Weighted Anderson clusters for a spin-(½, 3/2) Heisenberg strip with two sites, one triangle and one square per cell

Each cell n ∈ ℤ has spins aₙ and bₙ of lengths ½ and 3/2 (ħ = 1), and

H = Σₙ [aₙ·bₙ + aₙ·aₙ₊₁ + aₙ·aₙ₊₂ + bₙ·bₙ₊₁].

Bound the ground-state energy per cell, e, by sharing each coupling among its copies in a finite cluster, equally and then optimally.

Gaps come from the printed, rounded bounds.

If the translates of K add up to H, then e is at least K's lowest level. All bounds are verified and rounded outwards. On the consecutive sites a₁, b₁, a₂, b₂, a₃ (written a₁…a₃), equal shares give

K = (1/2) (a₁·b₁ + a₂·b₂ + a₁·a₂ + a₂·a₃) + a₁·a₃ + b₁·b₂.

The sectors of K begin at −4.906 for total spin ½ (6 multiplets), −3.910 for 3/2 (8), −2.288 for 5/2 (7), 0.140 for 7/2 (4) and 3.5 for 9/2 (1). So e ≥ −4.906.

The lowest multiplet has ⟨a₁·b₁⟩ = −0.67 and ⟨a₂·b₂⟩ = −0.97; ⟨a₁·a₂⟩ = −0.27 and ⟨a₂·a₃⟩ = 0.19. To first order, moving part of a positive coupling to a copy with a higher mean raises the level. Optimizing and rounding gives

K = 0.6 a₁·b₁ + 0.4 a₂·b₂ + 0.3 a₁·a₂ + 0.7 a₂·a₃ + a₁·a₃ + b₁·b₂.

The sectors of K begin at −4.80201 for total spin ½, −3.866 for 3/2, −2.286 for 5/2, 0.137 for 7/2 and 3.5 for 9/2. So e ≥ −4.803. This cluster's −4.796 in the table below uses the shares before rounding.

Matrix-product states of bond dimension χ give e ≤ −3.562 (χ = 2), −3.731 (χ = 4), −3.799 (χ = 8), −3.822 (χ = 16), −3.830 (χ = 32) and −3.831 (χ = 48). For 6 of the 9 clusters tried, picked by their results, the table has the lower bound with equal shares, that level's total spin, and the bound with optimized shares. A gap is the distance to −3.831 as a fraction of |e| ≈ 3.831.

cluster | spins | states | equal shares | total spin | gap | optimized | gap | time
a₁…a₃ | 5 | 128 | −4.906 | ½ | 28% | −4.796 | 25% | 0.02 s
a₁…b₃ | 6 | 512 | −4.095 | 1 | 6.9% | −4.072 | 6.3% | 0.02 s
b₁…b₄ | 7 | 2048 | −4.140 | ½ | 8.1% | −4.058 | 5.9% | 0.1 s
a₁…b₄ | 8 | 4096 | −4.126 | 0 | 7.7% | −4.026 | 5.1% | 0.2 s
a₁…a₅ | 9 | 8192 | −4.119 | ½ | 7.5% | −3.994 | 4.3% | 0.4 s
b₁…b₅ | 9 | 16384 | −4.012 | 3/2 | 4.7% | −3.924 | 2.4% | 0.7 s

So −3.924 ≤ e ≤ −3.831. The lower bound comes from the row b₁…b₅, by a separate certificate that is not printed. On b₁…b₄ optimizing gains 0.082. With the rest kept equal, reweighting aₙ·bₙ alone recovers 31% of the unrounded gain; aₙ·aₙ₊₁ alone, 1%; bₙ·bₙ₊₁ alone, 94% (separate gains need not add up).

On b₁…b₅, the rounded shares below, listed from left to right, prove e ≥ −3.925. This cluster's −3.924 in the table above uses the shares before rounding. At the optimum, some state of the lowest level gives all copies of a term one mean. The means are uncertified.

term | copies' means at equal shares | new shares | common mean at the optimum | trial state
aₙ·bₙ | −0.82, −0.85, −0.89, −0.92 | 0.29, 0.37, 0.28, 0.06 | −0.946 | −1.013
aₙ·aₙ₊₁ | −0.47, −0.07, −0.43 | 0.4, 0.54, 0.06 | −0.301 | −0.320
aₙ·aₙ₊₂ | −0.03, −0.07 | 0.67, 0.33 | 0.025 | 0.138
bₙ·bₙ₊₁ | −3.02, −2.62, −2.47, −2.99 | 0.15, 0.33, 0.34, 0.18 | −2.702 | −2.636

With coupling J on bₙ·bₙ₊₁, the cluster a₁…a₃ has these rounded best shares. The upper bounds use χ ≤ 16.

J | equal-share bound | shares of aₙ·bₙ | aₙ·aₙ₊₁ | e ≥ | e ≤
0.25 | −2.392 | 0.8, 0.2 | 0.4, 0.6 | −2.306 | −1.931
0.5 | −3.207 | 0.7, 0.3 | 0.3, 0.7 | −3.087 | −2.539
1.5 | −6.674 | 0.6, 0.4 | 0.3, 0.7 | −6.609 | −5.156
2 | −8.482 | 0.6, 0.4 | 0.4, 0.6 | −8.443 | −6.515